Magnetization steps of spins 1/2 and 3/2 on an open chain of 10

Sites 1, 4, 5, 6, 7, 10 have spin s = 3/2; sites 2, 3, 8, 9 have spin s = 1/2. H = Σ J Sᵢ·Sⱼ over 9 bonds:
J = 2 on 1–2, 3–4, 5–6, 7–8, 9–10
J = 1 on 2–3, 4–5, 6–7, 8–9
Bound the lowest energy E(S) of each total spin. With M the total Sᶻ, which M are provably the ground state's in H − hM?

Bounds on E(S) are rounded outwards (lower ones down, upper ones up), and the largest ε is rounded up. Gaps, steps and percentages come from the printed numbers.

The polarized state has E(11) = 4×1.5 + 2×0.25 + 2×2.25 + 4.5 = 15.5. A magnon Σ uᵢS⁻ᵢ lowers this by ε if εuᵢ = Σⱼ J sⱼ(uᵢ − uⱼ). Here Σⱼ J sⱼ is 1 on {1,10}, 3.5 on {2,3,8,9}, 2.5 on {4,7} and 4.5 on {5,6}, which leads to ε(ε⁴ − 12ε³ + (93/2)ε² − (119/2)ε + 33/4)(ε⁵ − 18ε⁴ + (219/2)ε³ − (515/2)ε² + (705/4)ε − 27/2) = 0. The largest ε is just under 7.9699. With each spin split into 2s spins 1/2, magnons are bosons whose hard cores and SᶻSᶻ repulsion (J > 0) only raise the energy, so E(11 − k) ≥ 15.5 − 7.9699k, and ε is the saturation field.

For S = 5, split H − 2.8M into solvable pieces, whose minima add up to a lower bound. S(A) sums the spins on the sites A, and a ⊗ b → c gives the sizes of two spins and of their sum. M′ is a piece's own M:
  1.4 S₁·S₂ − 2.8M′ is least at 3/2 ⊗ 1/2 → 1: 1.4×(−1.25) − 2.8×1 = −4.55; likewise S₉·S₁₀
  0.8 S₃·S₄ − 1.6M′ is least at 1/2 ⊗ 3/2 → 1: 0.8×(−1.25) − 1.6×1 = −2.6; likewise S₇·S₈
  1.6 S₅·S₆ − 1.6M′ is least at 3/2 ⊗ 3/2 → 0: 1.6×(−3.75) − 1.6×0 = −6
  0.6 S₂·S(1,3) is least at 1/2 ⊗ 2 → 3/2: 0.6×(−1.5) = −0.9; likewise S₉·S(8,10)
  0.4 S₃·S(2,4) is least at 1/2 ⊗ 2 → 3/2: 0.4×(−1.5) = −0.6; likewise S₈·S(7,9)
  0.8 S₄·S(3,5) − 1.2M′ is least at 3/2 ⊗ 2 → 1/2: 0.8×(−4.5) − 1.2×(1/2) = −4.2; likewise S₇·S(6,8)
  0.2 S₅·S(4,6) is least at 3/2 ⊗ 3 → 3/2: 0.2×(−6) = −1.2; likewise S₆·S(5,7)
Bonds in several pieces get their full J: 1.4 + 0.6 = 2 on 1–2; 0.6 + 0.4 = 1 on 2–3; 2×0.8 + 0.4 = 2 on 3–4; 0.8 + 0.2 = 1 on 4–5; 1.6 + 2×0.2 = 2 on 5–6 (and bonds equivalent by symmetry). The pieces' fields total 2.8 on 1, 2, 9, 10; 1.6 + 1.2 = 2.8 on 3…8. The sum is −2×4.55 − 2×2.6 − 6 − 2×0.9 − 2×0.6 − 2×4.2 − 2×1.2 = −34.1, so at M = S, E(S) ≥ −34.1 + 2.8S.

A moment bound minimizes ⟨H⟩ requiring only ⟨O†O⟩ ≥ 0 for spin polynomials O of a given degree (at degree 3, scalars and vectors on connected sites), and that S² acts as S(S+1) in the moments used. From degree 2 it also uses two facts about a sector's lowest state: ⟨[H, Sᵢ·Sⱼ×Sₖ]⟩ = 0, and ⟨[O, [H, O]]⟩ ≥ 0 for O = Σ c Sᵢ·Sⱼ. At S = 5 the sizes are 25 (<0.1 s), 472 (0.3 s) and 716 (0.6 s) moments. Certified bounds on E(S), with the pieces retuned for each S:
S | multiplets | magnons ≥ | pieces ≥ | degree 1 ≥ | degree 2 ≥ | degree 3 ≥ | trial ≤
10 | 9 | 7.530 | 6.500 | −4.721 | 7.512 | 7.530 | 7.531
9 | 41 | −0.440 | −0.500 | −10.051 | 1.177 | 1.289 | 1.301
8 | 129 | −8.410 | −6.250 | −14.757 | −4.181 | −3.935 | −3.875
7 | 315 | −16.380 | −11.500 | −18.840 | −8.969 | −8.661 | −8.534
6 | 627 | −24.350 | −16.300 | −22.292 | −13.126 | −12.828 | −12.669
5 | 1043 | −32.320 | −20.100 | −25.096 | −16.689 | −16.459 | −16.354
4 | 1467 | −40.290 | −22.500 | −27.220 | −19.475 | −19.335 | −19.280
3 | 1738 | −48.260 | −22.500 | −28.647 | −21.068 | −21.016 | −20.995
2 | 1690 | −56.230 | −22.500 | −29.431 | −21.752 | −21.739 | −21.734
1 | 1242 | −64.199 | −22.500 | −29.782 | −21.777 | −21.762 | −21.754
0 | 458 | −72.169 | −22.500 | −29.917 | −21.784 | −21.769 | −21.764

Relative to the spectrum's width, about 15.5 + 21.764 = 37.264, the worst gaps to the trial energies are 135% for magnons (at S = 0), 10% for pieces (at S = 5), 33% for degree 1 (at S = 10), 1.2% for degree 2 (at S = 6) and 0.43% for degree 3 (at S = 6).

M = S is lowest wherever its trial energy − hS is below the lower bound − hS′ of every other spin S′. That proves these steps below saturation:
  M = 0 between h = 0 and −21.762 + 21.764 = 0.002
  M = 2 between h = −21.734 + 21.762 = 0.028 and −21.016 + 21.734 = 0.718
  M = 3 between h = −20.995 + 21.739 = 0.744 and −19.335 + 20.995 = 1.66
  M = 4 between h = −19.28 + 21.016 = 1.736 and −16.459 + 19.28 = 2.821
  M = 5 between h = −16.354 + 19.335 = 2.981 and −12.828 + 16.354 = 3.526
  M = 6 between h = −12.669 + 16.459 = 3.79 and −8.661 + 12.669 = 4.008
  M = 7 between h = −8.534 + 12.828 = 4.294 and −3.935 + 8.534 = 4.599
  M = 8 between h = −3.875 + 8.661 = 4.786 and 1.289 + 3.875 = 5.164
  M = 9 between h = 1.301 + 3.935 = 5.236 and 7.53 − 1.301 = 6.229
  M = 10 between h = 7.531 − 1.289 = 6.242 and 15.5 − 7.531 = 7.969
The widest of these, at 10/11 of the full M, spans 22% of the saturation field. The table leaves M = 1 undecided. The graph is bipartite, so Lieb–Mattis gives S = 0 at h = 0 without any numerics.